Raising a lower bound a few operators at a time: 3 electrons in 3 orbitals of CH₂=CHCH₂···Cl···SiH₃ with Cl 2.19 Å from C2 and 2.54 Å from Si

The reacting complex CH₂=CHCH₂···Cl···SiH₃, with Cl 2.19 Å from C2 and 2.54 Å from Si, in a straight line. We keep 3 electrons in 3 localized ROHF/6-31G orbitals of the doublet, and freeze the other 54. Filled in the mean field: 1 = σ(Cl–Si). Half filled: 2 = sp(C2) + sp(Si). Empty: 3 = σ*(C2–Cl–Si).

Let a_p and b_p remove an up and a down electron from orbital p, and E_pq = a_p†a_q + b_p†b_q. Then H = Σ h_pq E_pq + ½ Σ (pq|rs) (E_pq E_rs − δ_qr E_ps) is defined by these rounded integrals, with h_pq = h_qp and (pq|rs) = (qp|rs) = (rs|pq). Any others are set to zero. That can drop small repulsion integrals, apart from their mean field, which we add to h. With that and the rounding, this H is only a model of the active space. Energies are in millihartree.
h11 = −1204, h22 = −781, h33 = −678, h12 = 50, h13 = −113, h23 = 9
(11|11) = 431, (11|22) = 272, (11|33) = 343, (22|22) = 387, (22|33) = 261, (33|33) = 324
(12|12) = 49, (13|13) = 79, (23|23) = 88
(11|12) = 15, (11|13) = 80, (11|23) = −10, (22|12) = −66, (22|13) = 2, (22|23) = 95, (33|12) = 19, (33|13) = 22, (33|23) = −21
(12|13) = −11, (12|23) = −61, (13|23) = 18

E₀ is the lowest energy of this finite-basis H for N↑ = 2 up and N↓ = 1 down electrons. Write u_p = a_p†a_p and d_p = b_p†b_p for the occupations. ⟨H⟩ is linear in the moments, the expectation values of normal-ordered products, which make up the reduced density matrices (RDMs). As H is real, we can take the state to be real, so that a product and its adjoint have the same moment. Minimizing ⟨H⟩ over all values of the moments that meet a chosen set of necessary conditions is a semidefinite program, and gives a lower bound (the variational 2-RDM method, or bootstrap).

The N-representability conditions that we impose are:
- Sum rules: ⟨(N↑ − 2)X⟩ = ⟨(N↓ − 1)X⟩ = 0, where X is 1, a_p†a_q or b_p†b_q.
- Products of occupations have the moments of some probability distribution over determinants. Any other moment has the box bounds ±0.5.
- The square O†O has ⟨O†O⟩ ≥ 0 for every real combination O of the operators in a chosen basis, so that their moment matrix ⟨A†B⟩ is positive semidefinite. It has a block for each way of changing N↑ and N↓: a†a (with b†b and 1), a†b, b†a, aa, ba, bb, a†a†, a†b†, b†b†, a, b, a† and b†. Complete blocks give the P (pair), Q (hole pair) and G (particle–hole) conditions.

This H is small enough to diagonalize, so we do that first. To make a trial state, we take the main kets of the exact lowest state, and optimize and round their amplitudes. This trial state, which we don't normalize, gives an upper bound. In its kets, pq creates the singlet pair a_p†b_q† + a_q†b_p†, pp creates a_p†b_p†, and a lone p creates a_p†.
ψ = 200|11 2⟩ − 21|11 3⟩ + 21|12 3⟩ − 21|33 2⟩ + 13|22 1⟩ − 13|23 1⟩ + 5|33 1⟩ − 2|22 3⟩
Its energy is U ≈ −2287.439, and its correlation energy, counted from its first ket, is 24. The orbitals hold 1.93, 0.99 and 0.07 electrons, each rounded separately. By the gap we mean U minus the lower bound, and by a gain or loss a rise or fall of the lower bound. We also solve with complete blocks beforehand, and use that bound and E₀ to judge our progress and decide when to stop.

We start with an empty basis. The bound is then −3787.

At each step we look for single operators or small groups that would rule out the current minimizer, and shortlist them, mainly by cheap estimates that use ψ. We try each candidate by solving again, and keep the one that raises the bound most per operator. Those that we show or work through are picked afterwards: the winner, and a sample that favours large gains and violations. Choices are made before rounding, and ties or very near ties are broken arbitrarily. Gains, losses and computed bounds follow from the rounded gaps, so a very small gain or loss shows as zero. Moments, matrix entries, weights and other diagnostics are each rounded from unrounded values, so they can disagree in the last digits, or show as zero when small. Numbers are computed in floating point unless they are called proved. Proved bounds are rounded outwards, and the windows between them come from the printed numbers, as do percentages. By the minimizer we mean the optimal moments, taken near their analytic centre if they aren't unique.

The dual solution is a certificate: it writes ⟨H⟩ as the bound plus nonnegative terms, such as weighted squares. A term's slack is its value in ψ, so the slacks add up to the gap and show where the bound, or ψ, falls short. In a tight certificate, an operator's square can therefore have a large weight only if the operator nearly annihilates ψ. A certificate's split into squares isn't unique, so squares that we quote in different places can come from different splits.

Step 1. The gap is 1500. We try 22 candidates, and show 10.
Terms with most slack, taking at most one from each block: 210(0.5 + ⟨d2a2†a3⟩) has 103; 199(0.5 + ⟨u2b2†b3⟩) has 99.
(a) The minimizer has ⟨d2a1†a2⟩ = 0.5 (0.00 in ψ; coefficient −132 in ⟨H⟩, counting every term with this moment) and ⟨a1†a2⟩ = −0.5 (−0.01 in ψ; coefficient 100 in ⟨H⟩). For A = a2†b2†, B = a1†b2†, C = a2†b1† and D = a2†b3†,
⟨A†A⟩ = 1 − ⟨u2⟩ − ⟨d2⟩ + ⟨u2d2⟩ = 0
⟨A†B⟩ = −⟨a1†a2⟩ + ⟨d2a1†a2⟩ = 1, ⟨B†B⟩ = 1 − ⟨u1⟩ − ⟨d2⟩ + ⟨u1d2⟩ = 0
⟨A†C⟩ = −⟨b1†b2⟩ + ⟨u2b1†b2⟩ = 0.75, ⟨B†C⟩ = ⟨a1†b2†b1a2⟩ = −0.5, ⟨C†C⟩ = 1 − ⟨u2⟩ − ⟨d1⟩ + ⟨u2d1⟩ = 0
⟨A†D⟩ = −⟨b2†b3⟩ + ⟨u2b2†b3⟩ = −0.75, ⟨B†D⟩ = ⟨a1†b2†b3a2⟩ = 0.5, ⟨C†D⟩ = −⟨b1†b3⟩ + ⟨u2b1†b3⟩ = 0.25, ⟨D†D⟩ = 1 − ⟨u2⟩ − ⟨d3⟩ + ⟨u2d3⟩ = 0
So O = A − 0.9B − 0.7C + 0.7D has ⟨O†O⟩ = −5.4, against 0.02 in ψ.
Adding a1†b2†, a2†b1†, a2†b2† and a2†b3† would constrain ⟨u2b2†b3⟩, ⟨a1†b2†b3a2⟩, ⟨d2a1†a2⟩, ⟨a1†b2†b1a2⟩ and 3 more, whose box-bound terms have slack 99 + 59 + 54 + 51 + 112 = 375. They gain 414.
(b) The minimizer has ⟨d2a2†a3⟩ = −0.5 (−0.01 in ψ; coefficient 190 in ⟨H⟩), ⟨d2⟩ = 0, ⟨u2d2⟩ = 0 and ⟨u3d2⟩ = 0. For O = a2†b2 − a3†b2,
⟨O†O⟩ = [⟨d2⟩ − ⟨u2d2⟩] + [⟨d2⟩ − ⟨u3d2⟩] + 2⟨d2a2†a3⟩ = 0.00 + 0.00 − 1.00 = −1.00, against 0.01 in ψ.
Adding a2†b2 and a3†b2 would constrain ⟨d2a2†a3⟩, whose box-bound term has slack 103. They gain 105.
(c) The minimizer has ⟨a2†b2†b3a3⟩ = −0.5 (0.00 in ψ; coefficient 176 in ⟨H⟩), ⟨d3⟩ = 0 and ⟨u2d3⟩ = 0. For O = a2†b3 − a3†b2,
⟨O†O⟩ = [⟨d3⟩ − ⟨u2d3⟩] + [⟨d2⟩ − ⟨u3d2⟩] + 2⟨a2†b2†b3a3⟩ = 0.00 + 0.00 − 1.00 = −1.00, against 0.01 in ψ.
Adding a2†b3 and a3†b2 would constrain ⟨a2†b2†b3a3⟩, whose box-bound term has slack 88. They gain 88.
Gains from other candidates: a1†b1, a1†b3, a2†b1 and a2†b2 → 390; b1†a1, b1†a3, b2†a2 and b2†a3 → 200; b3a1, b3a2, b1a3 and b2a3 → 317; b2a2 and b2a3 → 105; a1†b2†, a2†b1† and a2†b2† → 302; a1†b2† and a2†b2† → 132; a1†b2†, a2†b2† and a2†b3† → 221.
We keep a1†b2†, a2†b1†, a2†b2† and a2†b3†. The new certificate has a2†b3† in the square of a2†b3† − 0.86 a2†b1† − 0.85 a1†b2† + 0.81 a2†b2†, with weight 71, and its cross terms with a2†b3† supply all of the coefficient −122 of ⟨a1†b2†b3a2⟩ in ⟨H⟩.

Step 2. The gap is 1086. We try 22 candidates, and show 13.
(a) The minimizer has ⟨d2a2†a3⟩ = −0.5 (−0.01 in ψ; coefficient 190 in ⟨H⟩), ⟨d2⟩ = 0, ⟨u2d2⟩ = 0 and ⟨u3d2⟩ = 0. For O = a2†b2 − a3†b2,
⟨O†O⟩ = [⟨d2⟩ − ⟨u2d2⟩] + [⟨d2⟩ − ⟨u3d2⟩] + 2⟨d2a2†a3⟩ = 0.00 + 0.00 − 1.00 = −1.00, against 0.01 in ψ.
Adding a2†b2 and a3†b2 would constrain ⟨d2a2†a3⟩, whose box-bound term has slack 103. They gain 105.
(b) The minimizer has ⟨a1†b2†b1a3⟩ = 0.5 (0.01 in ψ; coefficient −22 in ⟨H⟩), ⟨u1⟩ = 1, ⟨u3⟩ = 0, ⟨d1⟩ = 1, ⟨u1d2⟩ = 0 and ⟨u3d1⟩ = 0. For O = a1†b2† − a3†b1†,
⟨O†O⟩ = [1 − ⟨u1⟩ − ⟨d2⟩ + ⟨u1d2⟩] + [1 − ⟨u3⟩ − ⟨d1⟩ + ⟨u3d1⟩] − 2⟨a1†b2†b1a3⟩ = 0.00 + 0.00 − 1.00 = −1.00, against 0.02 in ψ.
Adding a3†b1† would constrain ⟨a2†b2†b1a3⟩, ⟨a2†b3†b1a3⟩ and ⟨a1†b2†b1a3⟩, whose box-bound terms have slack 60 + 18 + 11 = 89. It gains 90.
(c) The minimizer has ⟨a1†a3⟩ = 0.5 (−0.11 in ψ; coefficient −226 in ⟨H⟩) and ⟨d1a1†a3⟩ = −0.5 (−0.10 in ψ; coefficient 160 in ⟨H⟩). For A = a1†b1†, B = a3†b1† and C = a1†b3†,
⟨A†A⟩ = 1 − ⟨u1⟩ − ⟨d1⟩ + ⟨u1d1⟩ = 0
⟨A†B⟩ = −⟨a1†a3⟩ + ⟨d1a1†a3⟩ = −1, ⟨B†B⟩ = 1 − ⟨u3⟩ − ⟨d1⟩ + ⟨u3d1⟩ = 0
⟨A†C⟩ = −⟨b1†b3⟩ + ⟨u1b1†b3⟩ = −0.5, ⟨B†C⟩ = ⟨a1†b3†b1a3⟩ = −0.5, ⟨C†C⟩ = 1 − ⟨u1⟩ − ⟨d3⟩ + ⟨u1d3⟩ = 0
So O = A + B + 0.7C has ⟨O†O⟩ = −3.4, against 0.01 in ψ.
Adding a1†b1†, a1†b3† and a3†b1† would constrain ⟨a1†b3†b1a3⟩, ⟨a1†b3†b2a2⟩, ⟨a2†b2†b1a3⟩, ⟨a1†b1†b2a2⟩ and 13 more, whose box-bound terms have slack 78 + 61 + 60 + 49 + 158 = 406. They gain 437, and separately they gain 63, 80 and 90.
Gains from other candidates: b1†a1 and b1†a3 → 56; b1†a1, b1†a3 and b2†a3 → 70; b1†a1, b1†a3 and b3†a3 → 193; b3a1, b1a3 and b3a3 → 165; b2a2 and b2a3 → 105; b2a2 and b3a3 → 88; a1†b3† → 80; a1†b3†, a3†b1† and a3†b2† → 374; a3†b2† → 109; a3†b3† → 82.
We keep a1†b1†, a1†b3† and a3†b1†. Since a1†b1† puts an electron into the nearly full σ(Cl–Si), it nearly annihilates ψ, and its square averages to only 0.010 there. The new certificate has a1†b1† in the square of a1†b1† + 0.17 a1†b3† + 0.14 a3†b1† + 0.12 a2†b2† + …, with weight 405, and its cross terms with a1†b1† supply −114 of the coefficient −226 of ⟨a1†a3⟩ in ⟨H⟩.

Step 3. The gap is 649. We try 22 candidates, and show 9.
Terms with most slack: 176(0.5 + ⟨a2†b3†b2a3⟩) has 90; 176(0.5 + ⟨a2†b2†b3a3⟩) has 88; 159(0.5 + ⟨d2a2†a3⟩) has 78.
(a) The minimizer has ⟨a2†b3†b2a3⟩ = −0.5 (0.01 in ψ; coefficient 176 in ⟨H⟩), ⟨b2†b3⟩ = −0.5 (−0.01 in ψ; coefficient 18 in ⟨H⟩), ⟨d2a2†a3⟩ = −0.5 (−0.01 in ψ; coefficient 190 in ⟨H⟩), ⟨u3⟩ = 0, ⟨d2⟩ = 0, ⟨d3⟩ = 0, ⟨u2u3⟩ = 0 and ⟨d2d3⟩ = 0. For O = a2†a3 + d2 + b2†b3,
⟨O†O⟩ = [⟨u3⟩ − ⟨u2u3⟩] + ⟨d2⟩ + [⟨d3⟩ − ⟨d2d3⟩] + 2⟨d2a2†a3⟩ + 2⟨a2†b3†b2a3⟩ + 2⟨b2†b3⟩ = 0.00 + 0.00 + 0.00 − 1.00 − 1.00 − 1.00 = −3.00, against 0.07 in ψ.
Adding a2†a3, d2 and b2†b3 would constrain ⟨a2†b3†b2a3⟩, ⟨d2a2†a3⟩ and ⟨b2†b3⟩, whose box-bound terms have slack 90 + 78 + 10 = 178. They gain 200.
(b) The minimizer has ⟨d2a1†a3⟩ = 0.5 (0.00 in ψ; coefficient 4 in ⟨H⟩), ⟨a1†a3⟩ = −0.5 (−0.11 in ψ; coefficient −226 in ⟨H⟩), ⟨u1⟩ = 1, ⟨u1d2⟩ = 0 and ⟨u3d2⟩ = 0. For O = a1†b2† − 0.6 a3†b2†,
⟨O†O⟩ = [1 − ⟨u1⟩ − ⟨d2⟩ + ⟨u1d2⟩] + 0.36[1 − ⟨u3⟩ − ⟨d2⟩ + ⟨u3d2⟩] − 1.2[⟨d2a1†a3⟩ − ⟨a1†a3⟩] = 0.00 + 0.36 − 1.20 = −0.84, against 0.23 in ψ.
Adding a3†b2† would constrain ⟨a2†b3†b2a3⟩, ⟨d2a2†a3⟩, ⟨a2†b1†b2a3⟩, ⟨a1†b3†b2a3⟩ and 3 more, whose box-bound terms have slack 90 + 78 + 42 + 18 + 29 = 257. It gains 168.
(c) The minimizer has ⟨b1†b2⟩ = 0.5 (−0.08 in ψ; coefficient 100 in ⟨H⟩) and ⟨a1†b2†b3a3⟩ = −0.5 (0.01 in ψ; coefficient 36 in ⟨H⟩). For A = a1†b1†, B = a1†b2† and C = a3†b3†,
⟨A†A⟩ = 1 − ⟨u1⟩ − ⟨d1⟩ + ⟨u1d1⟩ = 0
⟨A†B⟩ = −⟨b1†b2⟩ + ⟨u1b1†b2⟩ = 0, ⟨B†B⟩ = 1 − ⟨u1⟩ − ⟨d2⟩ + ⟨u1d2⟩ = 0
⟨A†C⟩ = ⟨a1†b1†b3a3⟩ = −0.5, ⟨B†C⟩ = ⟨a1†b2†b3a3⟩ = −0.5, ⟨C†C⟩ = 1 − ⟨u3⟩ − ⟨d3⟩ + ⟨u3d3⟩ = 1
So O = A + B + 0.7C has ⟨O†O⟩ = −0.91, against 0.36 in ψ.
Adding a3†b3† would constrain ⟨a2†b2†b3a3⟩, ⟨a1†b1†b3a3⟩, ⟨d3a2†a3⟩, ⟨a1†b2†b3a3⟩ and 4 more, whose box-bound terms have slack 88 + 64 + 37 + 18 + 45 = 252. It gains 178.
Gains from other candidates: a2†a3 and d2 → 116; a2†a3 and b3†b2 → 88; a2†b2, a3†b2 and a3†b3 → 298; a3†b2 and a3†b3 → 94; b2a2, b3a2 and b2a3 → 298; b2a2 and b3a3 → 88.
We keep a3†b3†, which puts a pair into σ*(C2–Cl–Si). The new certificate has a3†b3† in the square of a2†b2† + 0.9 a1†b1† + 0.64 a3†b3† + 0.35 a3†b1† + …, with weight 137, and its cross terms with a3†b3† supply all of the coefficient 158 of ⟨a1†b1†b3a3⟩ in ⟨H⟩.

Step 4. The gap is 471. We try 22 candidates, and show 9.
Terms with most slack: 232(0.5 + ⟨d2a2†a3⟩) has 114; 188(0.5 + ⟨u2b2†b3⟩) has 93; 176(0.5 + ⟨a2†b3†b2a3⟩) has 90.
(a) The minimizer has ⟨d2a1†a3⟩ = 0.49 (0.00 in ψ; coefficient 4 in ⟨H⟩), ⟨a1†a3⟩ = −0.5 (−0.11 in ψ; coefficient −226 in ⟨H⟩), ⟨u1⟩ = 1.00, ⟨u3⟩ = 0.21, ⟨d2⟩ = 0.04, ⟨u1d2⟩ = 0.04 and ⟨u3d2⟩ = 0.02. For O = a1†b2† − 0.7 a3†b2†,
⟨O†O⟩ = [1 − ⟨u1⟩ − ⟨d2⟩ + ⟨u1d2⟩] + 0.49[1 − ⟨u3⟩ − ⟨d2⟩ + ⟨u3d2⟩] − 1.4[⟨d2a1†a3⟩ − ⟨a1†a3⟩] = 0.00 + 0.38 − 1.39 = −1.01, against 0.33 in ψ.
Adding a3†b2† would constrain ⟨d2a2†a3⟩, ⟨a2†b3†b2a3⟩, ⟨a2†b1†b2a3⟩, ⟨a1†b3†b2a3⟩ and 2 more, whose box-bound terms have slack 114 + 90 + 42 + 18 + 16 = 280. It gains 262.
(b) The minimizer has ⟨a2†b3†b2a3⟩ = −0.5 (0.01 in ψ; coefficient 176 in ⟨H⟩), ⟨u2b2†b3⟩ = −0.5 (0.00 in ψ; coefficient 190 in ⟨H⟩), ⟨d2a2†a3⟩ = −0.5 (−0.01 in ψ; coefficient 190 in ⟨H⟩), ⟨u2d2⟩ = 0.02 and ⟨u2d3⟩ = 0.00. For O = b2a2 + b3a2 + b2a3,
⟨O†O⟩ = ⟨u2d2⟩ + ⟨u2d3⟩ + ⟨u3d2⟩ + 2⟨u2b2†b3⟩ + 2⟨d2a2†a3⟩ + 2⟨a2†b3†b2a3⟩ = 0.02 + 0.00 + 0.02 − 1.00 − 1.00 − 1.00 = −2.96, against 0.04 in ψ.
Adding b2a2, b3a2 and b2a3 would constrain ⟨d2a2†a3⟩, ⟨u2b2†b3⟩ and ⟨a2†b3†b2a3⟩, whose box-bound terms have slack 114 + 93 + 90 = 297. They gain 291.
(c) The minimizer has ⟨d3a1†a3⟩ = −0.5 (−0.01 in ψ; coefficient 44 in ⟨H⟩), ⟨u1d3⟩ = 0 and ⟨u3d3⟩ = 0.00. For O = b3a1 + b3a3,
⟨O†O⟩ = ⟨u1d3⟩ + ⟨u3d3⟩ + 2⟨d3a1†a3⟩ = 0.00 + 0.00 − 1.00 = −1.00, against less than 0.01 in ψ.
Adding b3a1 and b3a3 would constrain ⟨d3a1†a3⟩, whose box-bound term has slack 37. They gain 47.
Gains from other candidates: a1†a3 and d3 → 46; a2†a3 and d2 → 73; a1†b3 and a3†b3 → 48; a2†b2, a3†b2 and a3†b3 → 291; a3†b2 and a3†b3 → 92; b2a2 and b2a3 → 109.
We keep a3†b2†, which puts a pair into sp(C2) + sp(Si) and σ*(C2–Cl–Si). The new certificate has a3†b2† in the square of a2†b3† + 0.98 a3†b2† − 0.69 a2†b1† + 0.66 a2†b2† + …, with weight 90, and its cross terms with a3†b2† supply all of the coefficient −122 of ⟨a2†b1†b2a3⟩ in ⟨H⟩.

Step 5. The gap is 209.1. We try 22 candidates, and show 12.
Terms with most slack: the square of a2†b3† + 0.85 a3†b2† − 0.47 a3†b3† + 0.27 a2†b2† + … with weight 99 has 93; 99(0.5 + ⟨u2b2†b3⟩) has 49.
(a) The minimizer has ⟨b2†b3⟩ = −0.5 (−0.01 in ψ; coefficient 18 in ⟨H⟩), ⟨a2†b3†b2a3⟩ = −0.26 (0.01 in ψ; coefficient 176 in ⟨H⟩), ⟨d2⟩ = 0.02, ⟨d3⟩ = 0.00, ⟨u2d2⟩ = 0.01, ⟨u3d2⟩ = 0.01, ⟨u3d3⟩ = 0.00, ⟨d2a2†a3⟩ = −0.21 and ⟨u3b2†b3⟩ = −0.02. For O = a3†b2 + a3†b3 − 0.7 a2†b2,
⟨O†O⟩ = [⟨d2⟩ − ⟨u3d2⟩] + [⟨d3⟩ − ⟨u3d3⟩] + 0.49[⟨d2⟩ − ⟨u2d2⟩] + 2[⟨b2†b3⟩ − ⟨u3b2†b3⟩] + 1.4⟨d2a2†a3⟩ + 1.4⟨a2†b3†b2a3⟩ = 0.01 + 0.00 + 0.00 − 0.96 − 0.29 − 0.36 = −1.60, against 0.01 in ψ.
Adding a2†b2, a3†b2 and a3†b3 gains 160.9.
(b) The minimizer has ⟨u2b2†b3⟩ = −0.5 (0.00 in ψ; coefficient 190 in ⟨H⟩) and ⟨u2d3⟩ = 0.00. For O = b2a2 + b3a2,
⟨O†O⟩ = ⟨u2d2⟩ + ⟨u2d3⟩ + 2⟨u2b2†b3⟩ = 0.01 + 0.00 − 1.00 = −0.99, against 0.01 in ψ.
Adding b2a2 and b3a2 gains 67.9.
(c) For O = b2a2 + b3a2 + 0.7 b2a3,
⟨O†O⟩ = ⟨u2d2⟩ + ⟨u2d3⟩ + 0.49⟨u3d2⟩ + 2⟨u2b2†b3⟩ + 1.4⟨d2a2†a3⟩ + 1.4⟨a2†b3†b2a3⟩ = 0.01 + 0.00 + 0.00 − 1.00 − 0.29 − 0.36 = −1.64, against 0.02 in ψ.
Adding b2a2, b3a2 and b2a3 gains 161.2.
Gains from other candidates: the constant and b2†b3 → 25.3; u2 and b3†b2 → 36.2; a2†a3 and b3†b2 → 57.4; a2†b3 and a3†b2 → 82.8; a2†b3, a3†b2 and a3†b3 → 153.2; a3†b2 and a3†b3 → 64.7; b2a2, b3a2 and b3a3 → 151.0; b2a2 and b3a3 → 81.3; b1†b2† and b1†b3† → 42.4.
We keep b2a2, b3a2 and b2a3.

Step 6. The gap is 47.9. We try 23 candidates, and show 12.
Terms with most slack: the square of a2†b2† + 0.55 a3†b3† + 0.33 a1†b1† + 0.23 a3†b1† + … with weight 167 has 40.
(a) The minimizer has ⟨a1†b2†b3a3⟩ = −0.09 (0.01 in ψ; coefficient 36 in ⟨H⟩), ⟨d2⟩ = 0.08, ⟨d3⟩ = 0.00, ⟨u1d3⟩ = 0 and ⟨u3d2⟩ = 0.05. For O = a1†b3 − 0.8 a3†b2,
⟨O†O⟩ = [⟨d3⟩ − ⟨u1d3⟩] + 0.64[⟨d2⟩ − ⟨u3d2⟩] + 1.6⟨a1†b2†b3a3⟩ = 0.000 + 0.019 − 0.144 = −0.125, against 0.023 in ψ.
Adding a1†b3 and a3†b2 gains 2.4.
(b) The minimizer has ⟨a2†b2†b3a3⟩ = −0.35 (0.00 in ψ; coefficient 176 in ⟨H⟩), ⟨u2d2⟩ = 0.04 and ⟨u3d3⟩ = 0.00. For O = b2a2 + b3a3,
⟨O†O⟩ = ⟨u2d2⟩ + ⟨u3d3⟩ + 2⟨a2†b2†b3a3⟩ = 0.04 + 0.00 − 0.70 = −0.66, against 0.018 in ψ.
Adding b3a3 gains 35.1.
(c) The minimizer has ⟨d2⟩ = 0.081 (0.03 in ψ), ⟨b1†b3⟩ = 0.193 (0.07 in ψ; coefficient −226 in ⟨H⟩), ⟨d1⟩ = 0.916, ⟨d1d2⟩ = 0, ⟨d2d3⟩ = 0 and ⟨d2b1†b3⟩ = 0. For O = b1†b2† − 0.2 b2†b3†,
⟨O†O⟩ = [1 − ⟨d1⟩ − ⟨d2⟩ + ⟨d1d2⟩] + 0.04[1 − ⟨d2⟩ − ⟨d3⟩ + ⟨d2d3⟩] − 0.4[⟨b1†b3⟩ − ⟨d2b1†b3⟩] = 0.003 + 0.037 − 0.077 = −0.037, against 0.024 in ψ.
Adding b1†b2† and b2†b3† gains 2.1.
Gains from other candidates: u1 and b1†b3 → 2.0; a2†a3 and b3†b2 → 16.6; a3†a2 and b2†b3 → 12.1; a1†b3 and a2†b3 → 2.3; a2†b3 and a3†b2 → 35.0; a3†b1 and a3†b3 → 3.0; b2a1 → 0.7; b3a1 → 3.3; b1a2 → 4.4.
We keep b3a3, which takes a pair from σ*(C2–Cl–Si). Since b3a3 takes an electron from the nearly empty σ*(C2–Cl–Si), it nearly annihilates ψ, and its square averages to only 0.011 there. The new certificate has b3a3 in the square of b3a3 + 0.63 b2a2 − 0.24 b3a2 + …, with weight 139, and its cross terms with b3a3 supply all of the coefficient 176 of ⟨a2†b2†b3a3⟩ in ⟨H⟩.

Step 7. The gap is 12.77. We try 22 candidates, and show 12.
Terms with most slack: the square of a1†b1† + 0.56 a3†b1† + 0.36 a1†b2† + 0.31 a2†b1† + … with weight 236 has 5.1; the square of b3a2 − 0.77 b3a3 + 0.56 b2a3 + 0.22 b2a2 with weight 104 has 4.4.
(a) The minimizer has ⟨u2b1†b3⟩ = 0.16 (0.07 in ψ; coefficient 4 in ⟨H⟩), ⟨u2d1⟩ = 0.91, ⟨u2d3⟩ = 0.013, ⟨u3d2⟩ = 0.04, ⟨a2†b1†b2a3⟩ = 0.16 and ⟨a2†b3†b2a3⟩ = 0.000. For O = b3a2 + 0.6 b2a3 − 0.3 b1a2,
⟨O†O⟩ = ⟨u2d3⟩ + 0.36⟨u3d2⟩ + 0.09⟨u2d1⟩ + 1.2⟨a2†b3†b2a3⟩ − 0.6⟨u2b1†b3⟩ − 0.36⟨a2†b1†b2a3⟩ = 0.013 + 0.014 + 0.082 + 0.000 − 0.096 − 0.058 = −0.045, against 0.022 in ψ.
Adding b1a2 gains 5.21.
(b) The minimizer has ⟨a1†b3†b2a3⟩ = −0.064 (0.00 in ψ; coefficient 36 in ⟨H⟩), ⟨u1d1⟩ = 0.91, ⟨u1d3⟩ = 0.009, ⟨u3d1⟩ = 0.00, ⟨u1b1†b3⟩ = 0.15, ⟨d1a1†a3⟩ = −0.10, ⟨u3b1†b2⟩ = −0.03, ⟨a1†b3†b1a3⟩ = −0.02 and ⟨a1†b1†b2a3⟩ = 0.01. For O = b3a1 + 0.7 b2a3 + 0.4 b1a3 − 0.1 b1a1,
⟨O†O⟩ = ⟨u1d3⟩ + 0.49⟨u3d2⟩ + 0.16⟨u3d1⟩ + 0.01⟨u1d1⟩ + 1.4⟨a1†b3†b2a3⟩ + 0.8⟨a1†b3†b1a3⟩ − 0.2⟨u1b1†b3⟩ + 0.56⟨u3b1†b2⟩ − 0.14⟨a1†b1†b2a3⟩ − 0.08⟨d1a1†a3⟩ = 0.038 (diagonal) − 0.146 (cross terms) = −0.108, against 0.010 in ψ.
Adding b1a1, b3a1 and b1a3 gains 9.49, and separately they gain 3.26, 1.18 and 4.54.
Gains from other candidates: a1†a3, b2†b1 and b2†b3 → 1.16; a1†b1 and a2†b3 → 0.70; a1†b1 and a3†b3 → 3.26; a1†b2 and a3†b3 → 0.95; a2†b1 and a3†b3 → 1.32; a3†b1 and a3†b3 → 1.45; b1a1 → 3.26; b1a1, b3a1 and b1a2 → 10.30; b3a1 → 1.18; b1a3 → 4.54.
We keep b1a2, which takes a pair from σ(Cl–Si) and sp(C2) + sp(Si). To see why b2a3 and b1a2 go together, note that b2a3|12 3⟩ = b1a2|11 2⟩ and b2a3|23 1⟩ = −b1a2|11 2⟩. In ψ, |12 3⟩, |23 1⟩ and |11 2⟩ have amplitudes 21, −13 and 200, so they cancel in b2a3 − 0.17 b1a2. Its square averages to 0.00039 in ψ, against 0.027 for b2a3 alone. The new certificate has b1a2 in the square of b3a2 − 0.98 b3a3 + 0.62 b2a3 − 0.18 b1a2, with weight 96, and its cross terms with b1a2 supply 34 of the coefficient 36 of ⟨a2†b1†b3a3⟩ in ⟨H⟩.

Step 8. The gap is 7.56. We try 22 candidates, and show 10.
Terms with most slack: the square of a1†b1† + 0.27 a1†b2† + 0.2 a3†b3† + 0.16 a3†b1† + … with weight 361 has 3.1; the square of b3a3 − 0.88 b3a2 − 0.55 b2a3 + 0.17 b1a2 + … with weight 103 has 1.7.
(a) The minimizer has ⟨a1†b3†b2a3⟩ = −0.075 (0.00 in ψ; coefficient 36 in ⟨H⟩), ⟨u1d3⟩ = 0.00 and ⟨u3d2⟩ = 0.03. For O = b3a1 + 0.8 b2a3,
⟨O†O⟩ = ⟨u1d3⟩ + 0.64⟨u3d2⟩ + 1.6⟨a1†b3†b2a3⟩ = 0.000 + 0.019 − 0.120 = −0.101, against 0.023 in ψ.
Adding b3a1 gains 1.38.
(b) The minimizer has ⟨d2⟩ = 0.04, ⟨d3⟩ = 0.02, ⟨u1d2⟩ = 0.03 and ⟨u3d3⟩ = 0.02. For O = a3†b3 − 0.9 a1†b2,
⟨O†O⟩ = [⟨d3⟩ − ⟨u3d3⟩] + 0.81[⟨d2⟩ − ⟨u1d2⟩] + 1.8⟨a1†b3†b2a3⟩ = 0.000 + 0.008 − 0.135 = −0.127, against 0.005 in ψ.
Adding a1†b2 and a3†b3 gains 1.27.
(c) The minimizer has ⟨a1†b1†b3a3⟩ = −0.168 (−0.10 in ψ; coefficient 158 in ⟨H⟩), ⟨a2†b2†b3a3⟩ = −0.018 (0.002 in ψ; coefficient 176 in ⟨H⟩), ⟨u1d1⟩ = 0.94, ⟨u2d2⟩ = 0.02, ⟨u3d3⟩ = 0.020 and ⟨a1†b1†b2a2⟩ = 0.00. For O = b3a3 + 0.4 b2a2 + 0.2 b1a1,
⟨O†O⟩ = ⟨u3d3⟩ + 0.16⟨u2d2⟩ + 0.04⟨u1d1⟩ + 0.8⟨a2†b2†b3a3⟩ + 0.4⟨a1†b1†b3a3⟩ + 0.16⟨a1†b1†b2a2⟩ = 0.020 + 0.003 + 0.038 − 0.014 − 0.067 + 0.000 = −0.020, against 0.011 in ψ.
Adding b1a1 gains 4.29.
Gains from other candidates: u1, a1†a3 and b2†b3 → 0.84; a1†a3 and b2†b3 → 0.58; a1†a3, b2†b3 and b3†b1 → 1.16; a1†b1 and a2†b2 → 0.46; a1†b1 and a3†b2 → 0.56; a3†b2 and a3†b3 → 3.16; b2a1 → 0.55.
We keep b1a1, which takes a pair from σ(Cl–Si). Note that b3a3|33 2⟩ = b1a1|11 2⟩. These kets have amplitudes −21 and 200 in ψ, so they cancel in b3a3 + 0.1 b1a1. Its square averages to 0.00071 in ψ, against 0.011 for b3a3 alone. The new certificate has b1a1 in the square of b3a3 + 0.2 b2a2 − 0.17 b2a3 + 0.13 b1a1 + …, with weight 409, and its cross terms with b1a1 supply 106 of the coefficient 158 of ⟨a1†b1†b3a3⟩ in ⟨H⟩.

In tables, O combines the new operators, and perhaps some already in the basis, so that its square has a negative average at the minimizer.

Step 9. The gap is 3.27. We try 22 candidates, and show 7.
Terms with most slack: the square of a1†b3† + 0.61 a1†b1† − 0.6 a1†b2† + 0.58 a2†b2† + … with weight 107 has 1.0; the square of b3a3 − 0.54 b2a3 − 0.52 b3a2 − 0.36 b2a2 + … with weight 147 has 0.6; 80⟨u1u2d3⟩ has 0.32.
add | O | ⟨O†O⟩ | in ψ | gain
a1†a3, b2†b3 | b2†b3 + 0.9 a1†a3 | −0.080 | 0.033 | 0.37
a1†a3, b2†b3, b3†b2 | a1†a3 + 0.8 b2†b3 + 0.6 b3†b2 | −0.13 | 0.050 | 0.66
a1†b1, a3†b2 | a1†b1 + 0.9 a3†b2 | −0.0056 | 0.0020 | 0.12
a2†b2, a3†b3 | a3†b3 + 0.5 a2†b2 | −0.0081 | 0.00037 | 0.59
a3†b2, a3†b3 | a3†b3 + 0.8 a3†b2 | −0.028 | 0.0002 | 1.94
b2a1 | b3a3 + 0.9 b2a1 | −0.066 | 0.047 | 1.08
b3a1 | b3a1 + 0.8 b2a3 | −0.081 | 0.023 | 0.80
We keep b2a1, which takes a pair from σ(Cl–Si) and sp(C2) + sp(Si).

Step 10. The gap is 2.192. We try 22 candidates, and show 6.
Slack in each block or other part of the certificate, leaving out any that rounds to zero: determinants 0.06, ba 0.89, a†b† 1.24.
Terms with most slack: the square of a1†b3† − 0.81 a1†b2† + 0.63 a1†b1† + 0.6 a2†b2† + … with weight 112 has 0.9; the square of b3a2 + 0.66 b2a2 + 0.5 b3a3 + 0.19 b2a3 + … with weight 116 has 0.5.
add | O | ⟨O†O⟩ | in ψ | gain
a1†b1, a3†b1 | a1†b1 − 0.1 a3†b1 | −0.0052 | 0.00002 | 0.466
a1†b2, a3†b3 | a3†b3 − 0.9 a1†b2 | −0.079 | 0.0051 | 0.491
a1†b3, a3†b1 | a1†b3 − 0.1 a3†b1 | −0.0068 | 0.00002 | 1.413
a3†b2, a3†b3 | a3†b3 + 0.7 a3†b2 | −0.016 | 0.0004 | 1.207
b3a1 | b3a1 + 0.8 b2a3 | −0.051 | 0.023 | 0.602
b1a3 | b1a3 + 0.1 b1a1 + 0.1 b1a2 | −0.012 | <0.0001 | 0.848
We keep b1a3, which takes a pair from σ(Cl–Si) and σ*(C2–Cl–Si). Note that b1a3|12 3⟩ = −b1a1|11 2⟩. These kets have amplitudes 21 and 200 in ψ, so they cancel in b1a3 + 0.1 b1a1. Its square averages to 0.010 in ψ, against 0.021 for b1a3 alone. The new certificate has b1a3 in the square of b1a3 − 0.12 b2a3 + 0.1 b1a1 + 0.06 b3a3 + …, with weight 110, and its cross terms with b1a3 supply 12 of the coefficient 44 of ⟨u3b1†b3⟩ in ⟨H⟩.

Step 11. The gap is 1.344. We try 22 candidates, and show 8.
Slack by part: ba 0.28, a†b† 1.06.
add | O | ⟨O†O⟩ | in ψ | gain
u1, a1†a3, b2†b3 | a1†a3 + b2†b3 + 0.1 u1 | −0.10 | 0.024 | 0.656
a1†a3, b2†b3 | b2†b3 + 0.9 a1†a3 | −0.077 | 0.033 | 0.490
a3†a1, b1†b2, b1†b3 | b1†b3 + 0.4 b1†b2 + 0.1 a3†a1 | −0.0031 | 0.0032 | 0.094
a1†b1, a1†b3 | a1†b1 − a1†b3 | −0.0080 | 0 | 0.305
a1†b2, a3†b3 | a1†b2 − a3†b3 | −0.12 | 0.005 | 0.928
a1†b3, a3†b3 | a3†b3 − 0.7 a1†b3 | −0.0048 | 0.00007 | 0.090
a2†b2, a3†b1 | a2†b2 + 0.16 a3†b1 | −0.0049 | 0.00009 | 0.531
b3a1 | b3a1 + 0.9 b2a3 | −0.083 | 0.028 | 1.033
We keep b3a1, which takes a pair from σ(Cl–Si) and σ*(C2–Cl–Si).

Step 12. The gap is 0.311. We try 22 candidates, and show 7.
Slack by part: ba 0.132, a†b† 0.179.
add | O | ⟨O†O⟩ | in ψ | gain
a3†a1, d1, b1†b3 | b1†b3 + 0.1 a3†a1 − 0.06 d1 | −0.0020 | 0.00043 | 0.160
a1†b1, a1†b3 | a1†b1 − 0.9 a1†b3 | −0.0062 | 0.00010 | 0.291
a1†b1, a2†b2 | a1†b1 + 0.7 a2†b2 | −0.0066 | 0.00018 | 0.292
a1†b1, a3†b1 | a1†b1 − 0.1 a3†b1 | −0.0028 | 0.00002 | 0.277
a1†b3, a2†b1 | a1†b3 − 0.9 a2†b1 | −0.0014 | 0.00010 | 0.009
a1†b3, a2†b2, a3†b1 | a1†b3 − a2†b2 − 0.3 a3†b1 | −0.022 | 0.0006 | 0.305
a1†b3, a3†b1 | a1†b3 − 0.1 a3†b1 | −0.0030 | 0.00002 | 0.302
We keep a1†b3 and a3†b1. Note that a1†b3|33 2⟩ = −a3†b1|11 2⟩. These kets have amplitudes −21 and 200 in ψ, so they cancel in a1†b3 − 0.1 a3†b1. Its square averages to 0.00002 in ψ, against 0.010 for a1†b3 alone. The new certificate has a3†b1 in the square of a1†b3 − 0.11 a3†b1, with weight 198, and its cross terms with a3†b1 supply 43 of the coefficient 158 of ⟨a1†b1†b3a3⟩ in ⟨H⟩.

With 20 operators added, the bound is −2287.448 and the gap is 0.009. We stop here, because little is left to gain in this way.

Gains from completing one block: a†a → 0.003; a†b → 0.003; b†a → 0.000; aa → 0.000; bb → 0.000; a†a† → 0.000; b†b† → 0.000.
Completing every block, which gives all of P, Q and G, would leave a gap of 0.006. Adding the T1 and T2 conditions as well, ⟨O†O + OO†⟩ ≥ 0 for every cubic O, would leave 0.006.

Call an orbital full if it holds over 1.5 electrons in ψ, empty if under 0.5, and otherwise half-full. This is what the bound loses when a whole class of operators is taken out of the basis, leaving aside the constant and any linear operators:
takes electrons from | puts them into | operators | loss
empty | full | 1 | 0.302
full | empty | 1 | 0.302
full, full | – | 1 | 0.126
full, half-full | – | 2 | 3.12
empty, full | – | 2 | 0.770
half-full, half-full | – | 1 | 31.2
empty, half-full | – | 2 | 50.6
empty, empty | – | 1 | 32.2
– | full, full | 1 | 7.85
– | full, half-full | 2 | 14.37
– | empty, full | 2 | 3.45
– | half-full, half-full | 1 | 5.29
– | empty, half-full | 2 | 0.969
– | empty, empty | 1 | 0.201

For a proof in whole numbers, we take the conditions that we chose, and leave out operators or split blocks wherever that loses little. We then search for whole numbers near their sum-of-squares certificate for 40⟨H⟩, by lattice reduction and simulated annealing. Each Gram matrix Z below is given by its lower triangle. It is positive semidefinite, since in Gaussian elimination every pivot is positive, and so Σ Z_AB ⟨A†B⟩ ≥ 0.

a1†b3: 9908
a3†b1: −1072 116
Pivots: 9908, 0.01

b3a3: 12648
b2a3: −962 12011
b3a1: 419 627 5084
b2a2: 3636 4594 −2042 4617
b1a3: −863 554 194 −499 3641
b3a2: 576 3398 −1356 2341 665 2254
b2a1: 338 −723 1325 −816 −440 −1064 697
b1a2: 597 −1924 −120 −594 186 −484 100 353
b1a1: 1271 −248 −186 373 240 118 −44 116 173
Pivots: 12648, 11938, 5034, 410, 3246, 623, 0.85, 0.02, 0.009

a3†b1†: 10585
a1†b3†: 2966 9382
a1†b1†: 1848 2213 8395
a2†b2†: −1941 −398 1587 5088
a2†b1†: 612 −320 −924 −2850 3480
a1†b2†: 0 −1941 −160 −3232 1860 3122
a2†b3†: 55 708 −558 1243 −609 −1376 669
a3†b3†: 570 −651 817 −116 123 382 −218 219
a3†b2†: −598 93 −192 404 −516 −309 122 −94 118
Pivots: 10585, 8551, 7736, 4264, 1838, 182, 0.76, 0.02, 0.05

Sum rules: (N↑ − 2)(80 a1†a2 + 5040 a1†a3 + 80 a2†a3 + 1608 b1†b2 + 2346 b1†b3 + 432 b2†b3) + (N↓ − 1)(2816 a1†a2 + 2224 a1†a3 − 2396 a2†a3 + 80 b1†b2 + 5040 b1†b3 + 80 b2†b3)
Subtract the averages of all these from 40⟨H⟩. For example, these coefficients of 40⟨H⟩ split as follows:
⟨a1†a3⟩: −9040 = −1776 (a†b†) − 7264 (sum rules)
⟨b1†b2⟩: 4000 = 7216 (a†b†) − 3216 (sum rules)
⟨b1†b3⟩: −9040 = −4348 (a†b†) − 4692 (sum rules)
⟨u1b1†b2⟩: 1200 = −88 (ba) − 320 (a†b†) + 1608 (sum rules)
⟨u1b1†b3⟩: 6400 = −372 (ba) + 4426 (a†b†) + 2346 (sum rules)
⟨u2a1†a3⟩: 5040 = 5040 (sum rules)
⟨d1a1†a3⟩: 6400 = 480 (ba) + 3696 (a†b†) + 2224 (sum rules)
⟨a1†b1†b3a3⟩: 6320 = 2144 (a†b) + 2542 (ba) + 1634 (a†b†)
⟨u2b1†b2⟩: −5280 = −1188 (ba) − 5700 (a†b†) + 1608 (sum rules)
⟨a2†b1†b2a3⟩: −4880 = −3848 (ba) − 1032 (a†b†)
The part of the remainder that has only occupations is −41058 − 27261⟨u1⟩ − 22003⟨u2⟩ − 16198⟨u3⟩ − 25816⟨d1⟩ − 22912⟨d2⟩ − 26758⟨d3⟩ + 8920⟨u1u2⟩ + 10560⟨u1u3⟩ + 8672⟨u1d1⟩ + 7061⟨u1d2⟩ + 9162⟨u1d3⟩ + 6920⟨u2u3⟩ + 7047⟨u2d1⟩ + 5775⟨u2d2⟩ + 7517⟨u2d3⟩ − 390⟨u3d1⟩ − 1689⟨u3d2⟩ + 93⟨u3d3⟩ + 8920⟨d1d2⟩ + 10560⟨d1d3⟩ + 6920⟨d2d3⟩.
Its lowest values on determinants are −91499 on u1u2d1, −91498 on u2u3d1, −91497 on u1u3d2, −91491 on u1u3d1, −91487 on u2u3d3 and −91481 on u1u2d3.
Every other moment cancels.
So E₀ ≥ −91499/40. The computed bound was −2287.448, so this shorter proof gives up 0.027.

With the trial state, we have proved −2287.475 ≤ E₀ ≤ −2287.439, a window of 0.036, or 0.15% of ψ's correlation energy. Our earlier diagonalization gave E₀ ≈ −2287.445, so the lower bound is off by 0.030 and the upper by 0.006.